Two electrons in a quartic double well, in one dimension

Two electrons (ħ = m = 1) move in the continuum on the whole line, in the potential v(x) = 0.25x⁴ − 1.5x² + 0.05x. They have the softened Coulomb repulsion w(r) = 2/√(r² + 0.25). E is the lowest singlet, and E′ the lowest triplet.

Bounds, including those on v, orbital energies and Onsager's cost, are rounded outwards (lower ones down, upper ones up); a tiny safety margin can shift even round values. Tabulated gaps come from the printed numbers.

Cutting the line at ±4 with Neumann conditions can only lower E, and v ≥ 39.799 outside. With one or two electrons out there, their repulsion dropped and the rest bounded as below, the energy is at least −1.214 + 39.799 = 38.585 or 2 × 39.799 = 79.598. So a lower bound for |x| < 4 holds on the whole line, up to 38.585.

Inside the cuts, orbitals 1 to 4 have energies of at least −1.214, −1.043, 0.371, 1.222. Dropping w gives E ≥ −2 × 1.214 = −2.428.

Onsager: w is positive definite, so the two electrons with countercharges 0.8 and 0.7 at −1.5 and 1.5 have energy ≥ 0, self-terms included. In place of their repulsion, v gains 0.8w(|x + 1.5|) + 0.7w(|x − 1.5|), at a cost of ½(2 + 0.8² + 0.7²)w(0) + 0.56w(3) ≤ 6.629. The new levels inside the cuts give E ≥ 2 × 1.567 − 6.629 = −3.495, worse than dropping w.

A preliminary trial state gives E ≤ −1.57. Bazley's inequality w ≥ P[P(w + c)⁻¹P]⁻¹P − c holds for any projection P and shift c > 0. If P keeps the orbital products with energy under the cutoff −1.57 + c, all others stay at or above −1.57, and a finite matrix gives the bound. For the orbitals (1,1) alone, ⟨w⟩ ≈ 2.544 would become 1/0.3568 − 0.7 ≈ 2.103 at c = 0.7. The cutoff −0.87 keeps (1,1), (1,2) and (2,2), where 1/(w + 0.7) ≈ [[0.357, −0.123, −0.051], [−0.123, 0.623, 0.127], [−0.051, 0.127, 0.363]]. From unrounded entries and orbital energies, H becomes [[−0.100, 0.553, 0.230], [0.553, −1.126, −0.563], [0.230, −0.563, 0.196]], which gives −1.576. The final trial state's main configurations in the first eight orbitals have these uncertified weights.
orbitals | energy | in that matrix's lowest state | in the final trial state
(1,2) | −1.214 − 1.043 = −2.257 | 0.7533 | 0.7440
(1,1) | −2 × 1.214 = −2.428 | 0.1414 | 0.1388
(2,2) | −2 × 1.043 = −2.086 | 0.1053 | 0.1040
(1,3) | −1.214 + 0.371 = −0.843 | left out | 0.0094
(2,3) | −1.043 + 0.371 = −0.672 | left out | 0.0026
(2,4) | −1.043 + 1.222 = 0.179 | left out | 0.0006
(1,4) | −1.214 + 1.222 = 0.008 | left out | 0.0004
all others | – | under 0.0005 | 0.0002

Rayleigh–Ritz with walls at ±4 gives upper bounds, and gaps are relative to w's effect, 0.855.
c | cutoff | Neumann states | lower | upper | gap | time
0.7 | −0.87 | 3 | −1.576 | −1.541 | 4.1% | 20 ms
3 | 1.43 | 9 | −1.572769 | −1.572709 | 0.0070% | 30 ms
10 | 8.43 | 31 | −1.5727611 | −1.5727588 | 0.00027% | 30 ms
At the fixed cutoff 1.43, c = 0.15 gives −1.5728932, c = 1.5 gives −1.5727991, c = 3 gives −1.5727686 and c = 3.3 gives only the omitted states' 1.43 − 3.3 = −1.87. Altogether −1.5727611 ≤ E ≤ −1.5727588. Even without w, the enclosures of the orbital energies would leave a gap of 1.6×10⁻⁶.

The same method encloses the other state.
state | bound without w (inside the cuts) | main orbitals and weight | lower | upper | minus E
lowest triplet | −2.257 | (1,2), 99% | −1.571121 | −1.571106 | [0.0016378, 0.0016551]

Other repulsions give:
w | E | E′ − E
0.2/√(r² + 0.25) | [−2.22935, −2.22934] | [0.04386, 0.04388]
0.5/√(r² + 0.25) | [−2.09448, −2.09447] | [0.01389, 0.01391]
1/√(r² + 0.25) | [−1.91376, −1.91375] | [0.00551, 0.00554]
3/√(r² + 0.25) | [−1.24259, −1.24257] | [0.00061, 0.00064]